The transverse-field Ising model on a 10-site fragment of the face-centred cubic lattice, at Γ = 1

With Pauli matrices on 10 sites, H = C − Γ Σ Xᵢ and C = Σ J ZᵢZⱼ over 21 bonds:
J = 1 on 1–2, 1–3, 2–3, 2–4, 2–5, 2–6, 3–5, 3–6, 3–7, 4–5, 4–8, 5–6, 5–8, 5–9, 6–7, 6–8, 6–9, 7–9, 8–9, 8–10, 9–10
Bound the lowest energy E₀.

Bounds are rounded outwards (lower ones down, upper ones up), and the values g(b) are rounded down before they are summed. Errors come from the printed bounds.

C is least, −11, in 2 configurations, such as {2,3,8,9} down, which frustrates 2–3, 4–5, 5–6, 6–7, 8–9. So −11 − 10×1 = −21 ≤ E₀ ≤ −11. Give each site half of its bonds' energy, of size at most ½Σ|J|. Xᵢ anticommutes with that, so E₀ ≥ −2×√(1² + 1²) − 2×√(1² + 1.5²) − 4×√(1² + 2.5²) − 2×√(1² + 3²) ≥ −23.529. That ignores frustration. Sharing out only 0.25C, and bounding the rest by C's minimum, E₀ ≥ −0.75×11 − 2×√(1² + 0.25²) − 2×√(1² + 0.375²) − 4×√(1² + 0.625²) − 2×√(1² + 0.75²) ≥ −19.665.

No off-diagonal element is positive, so E₀ ≥ min Hψ/ψ over configurations, for any ψ > 0 (Barta). Take ψ = r^(C/2) with r = 0.746. If flipping site i raises C by 2bᵢ, then Hψ/ψ = Σ g(bᵢ) with g(b) = −b/2 − 0.746ᵇ, which is at least −3.173 at b = 6, −2.732 at 5, −2.31 at 4, −1.916 at 3, −1.557 at 2, −1.246 at 1, −1 at 0, −0.841 at −1, −0.797 at −2, −0.909 at −3, −1.229 at −4, −1.829 at −5, −2.802 at −6. The worst configuration at each value of C:
C | configurations | down spins of the worst | Hψ/ψ
−11 | 2 | {2,3,8,9} | 4g(3) + 4g(2) + 2g(1) ≥ −16.384
−9 | 12 | {2,3,4,8,9} | g(4) + 2g(3) + 3g(2) + 3g(1) + g(−1) ≥ −15.392
−7 | 42 | {2,3,4,7,8,9} | 2g(4) + 2g(2) + 4g(1) + 2g(−1) ≥ −14.4
−5 | 120 | {2,3,8} | g(5) + 2g(3) + g(2) + g(1) + 3g(0) + g(−1) + g(−3) ≥ −14.117
−3 | 202 | {3,4,6} | g(4) + 2g(3) + 2g(1) + 2g(0) + g(−1) + g(−2) + g(−3) ≥ −13.181
−1 | 204 | {2,3,4,5,8,9} | g(4) + 2g(2) + 3g(1) + 2g(−1) + g(−3) + g(−4) ≥ −12.982
1 | 152 | {2,8} | 2g(5) + g(1) + 2g(0) + 2g(−2) + 3g(−3) ≥ −13.031
3 | 112 | {2,3,4} | g(3) + g(2) + 2g(1) + g(0) + g(−1) + 2g(−2) + g(−3) + g(−5) ≥ −12.138
5 | 80 | {2,3} | 2g(3) + g(2) + 2g(−1) + 3g(−2) + 2g(−5) ≥ −13.12
7 | 36 | {2…6,8,9} | g(3) + 2g(2) + 2g(−1) + 3g(−3) + g(−4) + g(−6) ≥ −13.47
9 | 26 | {2,4} | g(3) + g(1) + g(0) + 2g(−2) + 3g(−3) + g(−4) + g(−5) ≥ −11.541
11 | 24 | {1,4} | g(3) + g(2) + g(−1) + g(−2) + 3g(−3) + g(−4) + g(−5) + g(−6) ≥ −13.698
13 | 2 | {2…9} | 2g(2) + 6g(−3) + 2g(−6) ≥ −14.172
15 | 4 | {4} | g(3) + 2g(−2) + 3g(−3) + g(−4) + 2g(−5) + g(−6) ≥ −13.926
17 | 4 | {1} | g(2) + g(−2) + 4g(−3) + 2g(−5) + 2g(−6) ≥ −15.252
21 | 2 | {} | 2g(−2) + 2g(−3) + 4g(−5) + 2g(−6) ≥ −16.332
So Barta's bound is E₀ ≥ −16.384.

The eigenvector certifies −13.81038 ≤ E₀ ≤ −13.81037. It has mean X ≈ 0.62, and weight ≈ 0.29 on the 2 minima of C. Optimized Barta and Rayleigh bounds, with sizes counted after symmetry, and errors from that upper end relative to the 2.81037 that it gains below −11:
  log ψ ∝ C (1 parameter): −16.376 (91%) and −13.436 (13%)
  a weight per bond (7 parameters): −15.031 (43%) and −13.613 (7.0%)
  + ZᵢZⱼ at distance 2 (13 parameters): −14.231 (15%) and −13.773 (1.3%)
  + all ZᵢZⱼ (16 parameters): −14.126 (11%) and −13.792 (0.65%)
  + any function of each bᵢ (24 parameters, 0.1 s): −13.965 (5.5%) and −13.797 (0.48%)
Minimizing ⟨H⟩ subject only to ⟨O†O⟩ ≥ 0 needs no enumeration. It gives −14.434 (22%; 52 moments) with O spanned by 1 and single Paulis, −14.421 (22%; 130 moments) with bond ZZ too and −13.842 (1.1%; 874 moments, 0.8 s) with all bond strings.

The two simple lower bounds at other fields, each retuned, with wC shared out among the sites and the rest bounded by C's minimum:
Γ | w | anticommutation ≥ | r | Barta ≥ | E₀ ≤
0.25 | 0.05 | −13.19 | 0.58 | −11.83 | −11.16
3 | 0.8 | −36.98 | 0.8723 | −33.33 | −31.40
10 | 1 | −102.44 | 0.954 | −101.22 | −100.48